A ring of 16 squares around 1/10 of a flux quantum

· A · · · ·
B C D E · ·
F ○ ○ G · ·
H I ○ J · ·
K L M N O P

A flux f = 1/10 threads the hole ○, and the lettered unit squares are field-free, with Neumann walls. Bound the lowest eigenvalue λ₁ of the continuum magnetic Laplacian.

Bounds, including those on the difference between two levels, are rounded outwards (lower ones down, upper ones up). Gaps and that difference come from the printed bounds.

For an upper bound, let ψ have constant modulus, and let its phase change only across the strips from the hole to the outside: D, F, G, J and M of length 1; AC, HI and IL of length 2. They cross at right angles in I, and add like resistors, to Σ1/length = 13/2, so λ₁ ≤ (π/5)²/(16×13/2) ≤ 0.00380.

From below, split ψ into its means on the squares and a remainder, which costs at least π². That gives 1/λ₁ ≤ 1/a + 1/π², where a is the lowest level of the squares' graph Laplacian, with the phase π/5 on LM. Less 0.00223, that matrix has these Gaussian pivots:

square | neighbours | diagonal | pivot
A | C | 0.99777 | 0.998
B | C F | 1.99777 | 1.998
C | A B D | 2.99777 | 1.495
D | C E | 1.99777 | 1.329
E | D G | 1.99777 | 1.245
F | B H | 1.99777 | 1.194
G | E J | 1.99777 | 1.160
H | F I K | 2.99777 | 2.136
I | H L | 1.99777 | 1.530
J | G N | 1.99777 | 1.123
K | H L | 1.99777 | 1.379
L | I K M | 2.99777 | 1.098
M | L N | 1.99777 | 1.087
N | J M O | 2.99777 | 1.005
O | N P | 1.99777 | 1.002
P | O | 0.99777 | 0.00014

All 16 are positive, so a > 0.00223 and λ₁ ≥ 0.00222. On Crouzeix–Raviart triangles of diameter h:

h | edges | Liu's bound | linear Ritz | gap/Ritz | time
1 | 111 | 0.00246 | 0.00309 | 20% | 10 ms
1/2 | 414 | 0.00261 | 0.00287 | 9.1% | 20 ms
1/4 | 1596 | 0.002683 | 0.002783 | 3.6% | 50 ms
1/8 | 6264 | 0.002711 | 0.002751 | 1.5% | 0.2 s

Given Liu's bound on a higher level, Lehmann–Goerisch with quartic elements encloses two.

f | graph bound | given | λ₁ | λ₂ | strips' bound
1/16 | 0.000874 | λ₃ ≥ 0.273 | 0.001067 to 0.001068 | 0.1929 to 0.1930 | π²/6656 ≤ 0.00149
1/10 | 0.00222 | λ₃ ≥ 0.279 | 0.002730 to 0.002731 | 0.1850 to 0.1851 | π²/2600 ≤ 0.00380
1/8 | 0.00348 | λ₃ ≥ 0.284 | 0.004262 to 0.004263 | 0.1786 to 0.1787 | π²/1664 ≤ 0.00594
1/4 | 0.0137 | λ₃ ≥ 0.306 | 0.01689 to 0.01690 | 0.1410 to 0.1411 | π²/416 ≤ 0.0238
3/8 | 0.0304 | λ₃ ≥ 0.321 | 0.03723 to 0.03724 | 0.1029 to 0.1030 | 9π²/1664 ≤ 0.0534
7/16 | 0.0403 | λ₃ ≥ 0.325 | 0.04942 to 0.04943 | 0.08609 to 0.08611 | 49π²/6656 ≤ 0.0727
1/2 | 0.0470 | λ₃ ≥ 0.326 | 0.05778 to 0.05780 | 0.07615 to 0.07616 | π²/104 ≤ 0.0950

At f = 1/2 they avoid crossing by 0.0183 to 0.0184, and the lower quartic state has these probabilities, in percent and uncertified:

   ·  0.8    ·    ·    ·    ·
 2.6  0.9  0.1  0.8    ·    ·
 5.1    ○    ○  2.7    ·    ·
 8.2  9.2    ○  6.4    ·    ·
 9.7 10.0  9.9  9.6 11.3 12.7